Moment hierarchy for the spin-5/2 Heisenberg model on a 2/7-depleted body-centred cubic lattice, J = (0.2, 1, 0.5, 0.4)

Spins 5/2 sit on an infinite body-centred cubic lattice with 2/7 of its sites removed. Its 3D cell has five sites (A, B1, B2, C1, C2), and C1(−1,0,0) is C1 shifted by (−1,0,0) cells. Each cell's 13 bonds form four symmetry classes:
class 1, J₁ = 0.2: A–C1, A–C1(−1,0,0), A–C1(0,1,0), A–C2, A–C2(1,0,0), A–C2(0,−1,0) (making sheets)
class 2, J₂ = 1: B1–B2, B1–B2(1,0,0), B1–B2(0,−1,0) (making sheets)
class 3, J₃ = 0.5: A–B1, A–B2(1,0,1) (making three-site paths)
class 4, J₄ = 0.4: B1–C1(−1,0,−1), B2–C2 (making dimers)
H = Σ J Sᵢ·Sⱼ counts each bond once, with ħ = 1. Bound the ground-state energy per site, e.

Bounds and proved ranges are rounded outwards (lower ends down, upper ends up), and a tiny safety margin can shift even round values. Gaps and percentages come from the printed numbers.

Let c₁, c₂, c₃, c₄ be the means of ⟨S·S⟩ over each class. Then e = 0.24 c₁ + 0.6 c₂ + 0.2 c₃ + 0.16 c₄. Squares give a first bound. Their four-spin terms cancel by S×S = iS, and an unbonded pair is given its extreme S·S.
Let S be A's spin, and L₁ the sum over C1, C1(−1,0,0), C1(0,1,0), C2, C2(1,0,0), C2(0,−1,0) and L₃ the sum over B1, B2(1,0,1). For U = −20.1 S − 2.5 L₁ − 2.1 L₃ + iS×(L₁ + 0.8 L₃) and V = 50.2 + S·(L₁ + 0.8 L₃),
  0 ≤ U†·U + V² = 6055.1275 + 235.1 S·L₁ + 192.9 S·L₃ + 15L₁² + 24.5 L₁·L₃ + 10.01 L₃².
On average S·L₁ = 6c₁, S·L₃ = 2c₃, L₁² ≤ 240, L₁·L₃ ≤ 75 and L₃² ≤ 30, so 1410.6 c₁ + 385.8 c₃ ≥ −11792.9275.
Let S be B1's spin, and L₂ the sum over B2, B2(1,0,0), B2(0,−1,0), L₃ the spin of A and L₄ the spin of C1(−1,0,−1). For U = −12S − 2.5 L₂ − 1.6 L₃ − 2L₄ + iS×(L₂ + 0.7 L₃ + 0.8 L₄) and V = 30.1 + S·(L₂ + 0.7 L₃ + 0.8 L₄),
  0 ≤ U†·U + V² = 2166.01 + 138.2 S·L₂ + 94.61 S·L₃ + 111.52 S·L₄ + 15L₂² + 20.25 L₂·L₃ + 24L₂·L₄ + 6.8475 L₃² + 16.2 L₃·L₄ + 9.6 L₄².
On average S·L₂ = 3c₂, S·L₃ = c₃, S·L₄ = c₄, L₂² ≤ 63.75, L₂·L₃ ≤ 18.75, L₂·L₄ ≤ 18.75, L₃² = 8.75, L₃·L₄ ≤ 6.25 and L₄² = 8.75, so 414.6 c₂ + 94.61 c₃ + 111.52 c₄ ≥ −4197.113125.
Multiplying by 833/5000000 and 0.001435 and adding gives e ≥ −7.98756 + R, with the remainder R = 0.005 c₁ + 0.00505 c₂ − 0.00004 c₃ − 0.00004 c₄ (rounded away from zero). Since c₁ ≥ −35/4, c₂ ≥ −35/4, c₃ ≤ 25/4 and c₄ ≤ 25/4, R ≥ −0.08844. So e ≥ −8.0760.

Any state bounds e from above. These repeat a unit along the given cell vectors, perhaps with commuting or disjoint gates on top, so that interval arithmetic can evaluate them on the infinite lattice.
optimized unit | repeated by | e ≤
ten unentangled spins | (1,0,2) (1,0,0) (0,1,0) | −7.5 + 10⁻⁶
ten spins with 26 commuting gates exp(−iθSᶻSᶻ), one a bond, in local axes | (1,0,2) (1,0,0) (0,1,0) | −7.8099
two 5-site clusters | (1,0,2) (1,0,0) (0,1,0) | −7.6328
two 5-site clusters joined by four 2-site gates | (1,0,2) (1,0,0) (0,1,0) | −7.7142

The matrix ⟨P†Q⟩ over any list of operators is positive semidefinite in every state. A ground state averaged over symmetries keeps its energy, so entries can be equated under translations and 12 point operations, and many vanish or coincide by spin symmetries and time reversal. Optimizing over the remaining entries, or moments, is a semidefinite program, whose dual certificate is verified in interval arithmetic. Lists are centred on A, B1 and C1, with 1 included, and reach is the sum of an operator's sites' distances from the centre, in bonds. For example, with A, C1, B1 as sites 0 to 2, the matrix's real part, summed over components, includes
P \ Q | S₀ | S₁ | S₂ | iS₀×S₁ | iS₀×S₂
S₀ | 35/4 | c₁ | c₃ | −c₁ | −c₃
S₁ | c₁ | 35/4 | ⟨S₁·S₂⟩ | c₁ | 0
S₂ | c₃ | ⟨S₁·S₂⟩ | 35/4 | 0 | c₃
iS₀×S₁ | −c₁ | c₁ | 0 | 1225/16 − c₁ − ⟨(S₀·S₁)²⟩ | (35/4)⟨S₁·S₂⟩ − Re⟨(S₀·S₁)(S₀·S₂)⟩
iS₀×S₂ | −c₃ | 0 | c₃ | (35/4)⟨S₁·S₂⟩ − Re⟨(S₀·S₁)(S₀·S₂)⟩ | 1225/16 − c₃ − ⟨(S₀·S₂)²⟩

rung | operators added (how many at each centre) | moments | e ≥ | relative gap to −7.8099 | uncertified c₁, c₂, c₃, c₄ | seconds
1 | Sᵢ to reach 1 (9+6+5) | 14 | −10.5001 | 34% | −8.75, −8.75, −8.75, −8.75 | <0.1
2 | Sᵢ to reach 2 (23+22+24) | 50 | −10.5001 | 34% | −8.75, −8.75, −8.75, −8.75 | <0.1
3 | Sᵢ·Sⱼ on bonds to reach 3 (34+27+29) | 154 | −10.5001 | 34% | −8.75, −8.75, −8.75, −8.75 | <0.1
4 | Sᵢ×Sⱼ on bonds to reach 3 (34+27+29) | 326 | −8.0124 | 2.6% | −6.58, −6.78, −6.54, −6.62 | 0.2
5 | rank-2 SᵢSⱼ on bonds to reach 3 (34+27+29) | 326 | −8.0043 | 2.5% | −6.58, −6.77, −6.53, −6.62 | 0.2
6 | products of spins two steps apart to reach 2 (126+78+75) | 1204 | −7.9042 | 1.2% | −6.49, −6.68, −6.44, −6.56 | 1
7 | three-spin products to reach 2 (112+40+24) | 1354 | −7.9017 | 1.2% | −6.48, −6.68, −6.43, −6.56 | 2
8 | Sᵢ to reach 5 (209+203+204) | 4481 | −7.8787 | 0.88% | −6.47, −6.66, −6.43, −6.53 | 32
Rank 2 is the symmetric traceless part of the tensor product, and pairs two steps apart get all three products. Three-spin products live on connected triples, as Sᵢ(Sⱼ·Sₖ) and Sᵢ·(Sⱼ×Sₖ). The levels of a two-arm star require 2c₃ ≥ −15, but rungs 1, 2 and 3 have −17.50, −17.50 and −17.50. Rung 4 has −13.08.

Starting from rung 7's −7.9017, each group of operators is either dropped or extended by one shell, and the extensions' gains were used to choose rung 8:
operators | e ≥ if dropped | next reach (how many) | moments | e ≥ if extended
Sᵢ | −8.0213 | 3 (59+56+55) | 1661 | −7.8955
Sᵢ·Sⱼ on bonds | −7.9102 | 5 (94+88+90) | 2007 | −7.9015
Sᵢ×Sⱼ on bonds | −7.9471 | 5 (94+88+90) | 2637 | −7.8984
rank-2 SᵢSⱼ on bonds | −7.9017 | not run | – | –
products of spins two steps apart | −7.9434 | not run | – | –
three-spin products | −7.9042 | 3 (216+128+124) | 2550 | −7.8978
Dropping Sᵢ costs most, 0.1196 or 130% of that rung's gap. Of the extensions that were run, that of Sᵢ gains most, 0.0062 or 6.8% of that rung's gap. Adding Sᵢ×Sⱼ on bonds gained 2.4877 at first, but only 0.0454 of that is lost by dropping them now.

Rung 8 raises the −8.0760 worked out above to −7.8787, with a separate certificate that isn't printed. So −7.8787 ≤ e ≤ −7.8099, which is 0.3099 to 0.3787 below the unentangled state's −7.5. Quantum Monte Carlo on 720 sites at temperature 1/20 gives an uncertified −7.8564 ± 0.0022, 32% of the way from the lower bound to the upper. Minimizing and maximizing a mean under rung 7 and e ≤ −7.8099 bounds it too.
symmetry-averaged mean | rung 8, uncertified | best trial state | proved range
c₁ | −6.468 | −6.427 | −6.602 to −6.072
c₂ | −6.661 | −6.588 | −6.824 to −6.370
c₃ | −6.426 | −6.410 | not run
c₄ | −6.529 | −6.456 | −7.160 to −5.755
S·S on A–B2 (2 steps) | 6.012 | not run | 5.486 to 6.227
S·S on A–A(1,0,0) (2 steps) | 6.046 | not run | ≥ 5.110
S·S on A–B1(1,0,0) (3 steps) | −5.941 | not run | −6.395 to −5.233
S·S on A–C1(1,1,0) (3 steps) | −6.080 | not run | not run
S·S on A–B1(0,1,1) (4 steps) | 5.929 | not run | not run

At other values of the spin S, rung 7 and a state with commuting gates, its repeating unit and angles chosen afresh for each row, give these bounds, beside the rung's uncertified means, all divided by S²:
S | e/S² ≥ | e/S² ≤ | relative gap | c₁ | c₂ | c₃ | c₄ | S·S on A–B2
1/2 | −1.5541 | −1.4679 | 5.9% | −1.22 | −1.39 | −1.13 | −1.26 | 0.83
1 | −1.3678 | −1.3278 | 3.0% | −1.10 | −1.18 | −1.07 | −1.13 | 0.92
3/2 | −1.3093 | −1.2838 | 2.0% | −1.06 | −1.12 | −1.05 | −1.08 | 0.94
2 | −1.2810 | −1.2623 | 1.5% | −1.05 | −1.09 | −1.04 | −1.06 | 0.96
3 | −1.2533 | −1.2411 | 0.98% | −1.03 | −1.06 | −1.02 | −1.04 | 0.97